Weighted cluster bounds for the pair-hopping model on the face-centred cubic lattice at n = 1

Spin-½ electrons move on an infinite three-dimensional lattice. The bond vectors, in the lattice basis, are (1,0,0), (0,1,0), (0,0,1), (1,0,−1), (1,−1,0), (0,1,−1). Each site has twelve bonds.

  H = Σ_bonds [−t T_ij − W P_ij],

with T_ij = Σ_σ (c†_iσ c_jσ + h.c.), n_i = n_i↑ + n_i↓ and P_ij = c†_i↑ c†_i↓ c_j↓ c_j↑ + h.c. Here t = 1 and W = 2. There is n = 1 electron per site, and e is the ground-state energy per site. How well do clusters of 2 to 8 sites bound e from below?

Bounds are rounded outwards (lower ones down, upper ones up), and levels are rounded down unless marked “about”; a tiny safety margin can shift even round values. Unless stated otherwise, gaps and percentages come from the printed numbers.

Single bonds. First write H as a sum of two-site operators h.
  6 per cell: h = −T_12 − 2 P_12. Its covalent and even ionic singlets form [[0, −2], [−2, −2]]. With N = 0 to 4 electrons the lowest levels are 0, −1, −1 − √5 ≥ −3.2361, −1 and 0.
A bond holds N = 2 on average, and that level lies on the levels' lower convex hull, so e ≥ 6 × [−3.2361] = −19.4166.

Upper bounds come from trial states. Uncorrelated sites, filled at random, have energy 0. A BCS state (on-site pair amplitudes up to 0.48) gives e ≤ −6.5107. Separate rods holding 13/24 of the bonds, in matrix-product states of bond dimension 50, give e ≤ −3.9680. A gap is the distance from a lower bound to −6.5107, relative to the energy 6.5107 gained over the uncorrelated sites.

Anderson's clusters. Averaging a ground state over the lattice's symmetries keeps its energy and gives equivalent terms equal means. So if a cluster operator h has the same total coefficient, for each type of term, as one cell of H − μ Σ n_i, then e − μ = ⟨h⟩, which is at least the lowest level λ of h over all sectors of particle number and Sᶻ. Each bound has its own best μ, and a cluster's means refer to a mixture of the lowest states of h with the right density. The table gives the lower bound on e when each total is shared equally, and when the shares are optimized. Sites are named by position, so 100 is the site at (1,0,0).
row | sites | shape | bonds | largest sector | equal weights | optimized | gap | seconds
(a) | 000 001 010 | triangle | 3 | 9 | −11.1232 | −11.1232 | 71% | <0.1
(b) | 000 001 010 100 | complete graph | 6 | 36 | −10.0001 | −10.0001 | 54% | <0.1
(c) | 010 011 100 101 110 | four triangles | 8 | 100 | −9.2090 | −9.1225 | 40% | 0.1
(d) | 001 002 010 011 101 | five triangles | 8 | 100 | −9.1553 | −9.0371 | 39% | 0.2
(e) | 001 010 011 100 101 110 | eight triangles | 12 | 400 | −8.8181 | −8.8181 | 35% | 0.2
(f) | 011 012 021 101 110 111 | eight triangles | 11 | 400 | −8.9758 | −8.6465 | 33% | 0.4
(g) | 001 002 010 011 100 101 110 | eleven triangles | 15 | 1225 | −8.3731 | −8.2931 | 27% | 1
(h) | 011 012 020 021 101 110 111 | ten triangles | 14 | 1225 | −8.4871 | −8.1948 | 26% | 2
(i) | 002 003 011 012 101 102 110 111 | 14 triangles | 18 | 4900 | −8.3505 | −8.2190 | 26% | 4
(j) | 010 011 012 020 021 101 110 111 | 13 triangles | 17 | 4900 | −8.4165 | −7.9697 | 22% | 11
With equal weights (j) loses to some smaller cluster. Optimized, (g) with 7 sites beats every equal-weight row. At equal size, optimized (f) beats (e), (h) beats (g) and (j) beats (i) despite having fewer bonds.

Number the sites as listed, from 1. Row (c) has bonds 12 13 15 24 25 34 35 45. Its optimized weights, at μ = 0.89, round to
  h = −2.31(T_12 + T_13 + T_24 + T_34)/4 − 3.69(T_15 + T_25 + T_35 + T_45)/4 − 2.02(P_12 + P_13 + P_24 + P_34)/4 − 9.98(P_15 + P_25 + P_35 + P_45)/4 − 0.42(n_1 + n_2 + n_3 + n_4)/4 − 0.47 n_5.
With 0, 1, 2, … electrons the lowest levels are about 0.00, −2.75, −8.01, −7.71, −10.011, −8.73, −10.014, −7.78, −7.83, −2.83, −1.78. The proved minimum gives e ≥ −10.0138 + 0.89 = −9.1238. A separate certificate, not shown, has less rounded coefficients, and its own minimum over all particle numbers gives −9.1225.

Row (d) has bonds 12 13 14 15 24 25 34 45. Its optimized weights, at μ = 1.1, round to
  h = −3.19(T_12 + T_15 + T_24 + T_45)/4 − 1.3(T_13 + T_34)/2 − 0.96 T_14 − 0.55 T_25 − 6.01(P_12 + P_15 + P_24 + P_45)/4 − 2.69(P_13 + P_34)/2 − 2.89 P_14 − 0.41 P_25 − 0.71(n_1 + n_4)/2 − 0.36(n_2 + n_5)/2 − 0.03 n_3.
The levels are about 0.00, −2.83, −8.00, −7.97, −10.137, −9.13, −10.137, −7.63, −7.96, −3.19, −2.20. The proved minimum gives e ≥ −10.1372 + 1.1 = −9.0372. A separate certificate with less rounded coefficients gives −9.0371.

Row (f) has bonds 12 13 14 15 16 23 26 36 45 46 56. Its optimized weights, at μ = 0, round to
  h = −4.69(T_12 + T_13 + T_14 + T_15 + T_26 + T_36 + T_46 + T_56)/8 − 0.83 T_16 − 0.48(T_23 + T_45)/2 − 9.39(P_12 + P_13 + P_14 + P_15 + P_26 + P_36 + P_46 + P_56)/8 − 3.2 P_16 + 0.59(P_23 + P_45)/2 − 0.28(n_1 + n_6)/2 + 0.28(n_2 + n_3 + n_4 + n_5)/4.
The levels are about 0.00, −2.28, −6.93, −6.88, −8.45, −7.84, −8.646, −7.58, −7.95, −5.81, −5.81, −1.14, 0.00. The proved minimum gives e ≥ −8.6465.

Row (h) has bonds 12 13 14 15 16 17 24 27 34 36 47 56 57 67. In its certificate, at μ = 0.54, h is the sum over rows of the coefficient times the average of the operators.
operators | equal share | mean at equal shares (uncertified) | optimized coefficient, rounded
T_ij, total −6:
  T_12, T_15 | 1/7 | 0.39 | −1.42
  T_13 | 1/14 | 0.40 | −0.67
  T_14, T_16 | 1/7 | 0.33 | −1.4
  T_17 | 1/14 | 0.27 | −0.73
  T_24, T_56 | 1/7 | 0.60 | −0.4
  T_27, T_57 | 1/7 | 0.50 | −0.47
  T_34, T_36 | 1/7 | 0.57 | −0.39
  T_47, T_67 | 1/7 | 0.36 | −0.52
P_ij, total −12:
  P_12, P_15 | 1/7 | 0.48 | −3.98
  P_13 | 1/14 | 0.48 | −1.98
  P_14, P_16 | 1/7 | 0.46 | −4.37
  P_17 | 1/14 | 0.46 | −2.44
  P_24, P_56 | 1/7 | 0.53 | 0.3
  P_27, P_57 | 1/7 | 0.50 | 0.13
  P_34, P_36 | 1/7 | 0.51 | 0.32
  P_47, P_67 | 1/7 | 0.46 | 0.02
n_i, total −0.54:
  n_1 | 1/7 | 0.96 | −0.26
  n_2, n_5 | 2/7 | 1.02 | −0.06
  n_3 | 1/7 | 1.05 | −0.01
  n_4, n_6 | 2/7 | 0.99 | −0.1
  n_7 | 1/7 | 0.98 | −0.11
The levels are about 0.00, −2.20, −6.83, −6.80, −8.16, −7.80, −8.736, −8.08, −8.733, −7.78, −8.14, −6.82, −6.82, −2.38, −1.08. The proved minimum gives e ≥ −8.7365 + 0.54 = −8.1965. A separate certificate with less rounded coefficients gives −8.1948. Equal weights let ⟨T_24⟩ exceed ⟨T_17⟩ by 0.33, and the optimum brings both to about 0.38.

Reweighting (h) gains 0.2923, or 15% of its gap at equal weights. By the unrounded bounds of separate runs, reweighting only P_ij gives 25% of that gain, only T_ij gives 25% and only n_i gives 2%. Reweighting all but P_ij gives 28%, all but T_ij gives 27% and all but n_i gives 98%.

The gap 1.6841 of (h) splits among the terms of H by the difference of their uncertified means:
term | coefficient per site | mean in the bound | in the best trial state | part of the gap
T_ij | −6 | 0.38177 | 0.16140 | 1.322
P_ij | −12 | 0.49202 | 0.46186 | 0.362

Result: −7.9697 ≤ e ≤ −6.5107, a gap of 22%. The lower bound comes from row (j), by a separate certificate that is not shown.